Vibrational levels v = 0 to 3 of ²⁰²Hg⁷⁹Br

The ²Σ⁺ state of ²⁰²Hg⁷⁹Br, not rotating and with electron spin ignored, is modelled in cm⁻¹ on the whole line by

H = −1.572 d²/dx² + V, V = 4961y² + 1250y³ + 110y⁴ − 1100y⁵, y = 1 − e⁻ˣ < 1.

Here x = 2.3(r − 2.552) for a bond length r in Å, and the reduced mass 56.746 u gives the kinetic coefficient K = 1.572. V was fitted to CCSD(T)/def2-TZVPP energies from 2.40 to 2.98 Å (rms error 2 cm⁻¹ about its unrounded minimum) and made to keep a single well outside that range; the rounded numbers define H.

Enclose the eigenvalues E₀ < … < E₃. Could a single Morse curve have these 4 levels? All claims are about this model, not about experiment.

Bounds, including derived ones and any figure marked "at least", are rounded outwards (lower ones down, upper ones up). Unless stated otherwise, widths and differences come from the printed numbers.

A lower bound on E₃ from a trial function needs one on E₄ first. The Morse curve M = 4780(y + 0.017)² − 18 lies under V, since V − M ≈ 16.62 − 162.5y + 181y² + 1250y³ + 110y⁴ − 1100y⁵ is never negative for y ≤ 1 (Sturm's theorem). Its levels, 176.3158(v + ½) − 1.572(v + ½)² − 18, are lower bounds by the min–max principle: E₀ ≥ 69.7, E₁ ≥ 242.9, E₂ ≥ 412.9, E₃ ≥ 579.8 and E₄ ≥ 743.5.

As trial functions take φ_v = exp(−(56.3 − v)x − 56.3e⁻ˣ) L_v^(112.6 − 2v)(112.6e⁻ˣ), with L a Laguerre polynomial. They are the eigenfunctions of a Morse curve close to 4982.8(y + 0.00888)², and their mean energies ε and variances σ² are rational. Kato's inequalities, ε − σ²/(β − ε) ≤ E_v ≤ ε + σ²/(ε − α) for E_(v−1) ≤ α < ε < β ≤ E_(v+1), pass each level's best bound so far to its neighbour. Going down, the first step is 604.670 − 110.3/(743.5 − 604.670) for E₃. Going up from E₀ ≤ 88.16, the first step is 262.336 + 60.89/174.176 for E₁.

v | ε | σ² | lower | upper
0 | 88.155 | 34.08 | 87.95 | 88.16
1 | 262.336 | 60.89 | 261.98 | 262.69
2 | 434.544 | 57.45 | 434.20 | 434.88
3 | 604.670 | 110.3 | 603.87 | 605.32

Lehmann's method uses all functions at once: if (H − λ)(H − 743.5) is negative on a j-dimensional space, at least j levels lie between λ and 743.5, and as at most 4 lie below that, E_(4−j) > λ. Take exp(−(53.3 + k)x − 56.3e⁻ˣ) for k = 0, …, N − 1, which span φ₀ to φ₃ at N = 4. With Ritz values from above, the widths, in parts per million of the fundamental (174.4 cm⁻¹), are as follows. The first row is the table above, and the others are taken before rounding. Only the first row's time includes optimizing the exponents.

functions | E₀ | E₁ | E₂ | E₃ | time
one each | 1200 | 4100 | 3900 | 8300 | 400 ms
N = 4 | 11 | 240 | 850 | 4300 | 5 ms
N = 8 | <0.001 | 0.0030 | 0.39 | 2.2 | 10 ms
N = 12 | <0.001 | <0.001 | <0.001 | 0.0011 | 10 ms

Combining the same 4 functions divides the width by 110 for E₀, and by 1.9 for E₃. For v = 1, ε is provably below E_v (by 0.052), so the mean alone would have been a false upper bound. The best of these enclosures for ²⁰²Hg⁷⁹Br, rounded outwards, are:

v | E_v | E_v − 2E_(v−1) + E_(v−2)
0 | [87.98405, 87.98406] | –
1 | [262.38779, 262.38780] | –
2 | [434.52794, 434.52795] | [−2.26361, −2.26357]
3 | [604.37137, 604.37138] | [−2.29674, −2.29670]

A Morse spectrum has equal second differences, so these levels are not one. Extrapolating it from the lowest three gives 3E₂ − 3E₁ + E₀ for v = 3. That lies in [604.40447, 604.40454], and is too high by at least 0.033 cm⁻¹.

Gaps and ratios use the printed bounds unless stated. Intermediate decimals and uncertified values are each rounded from full precision.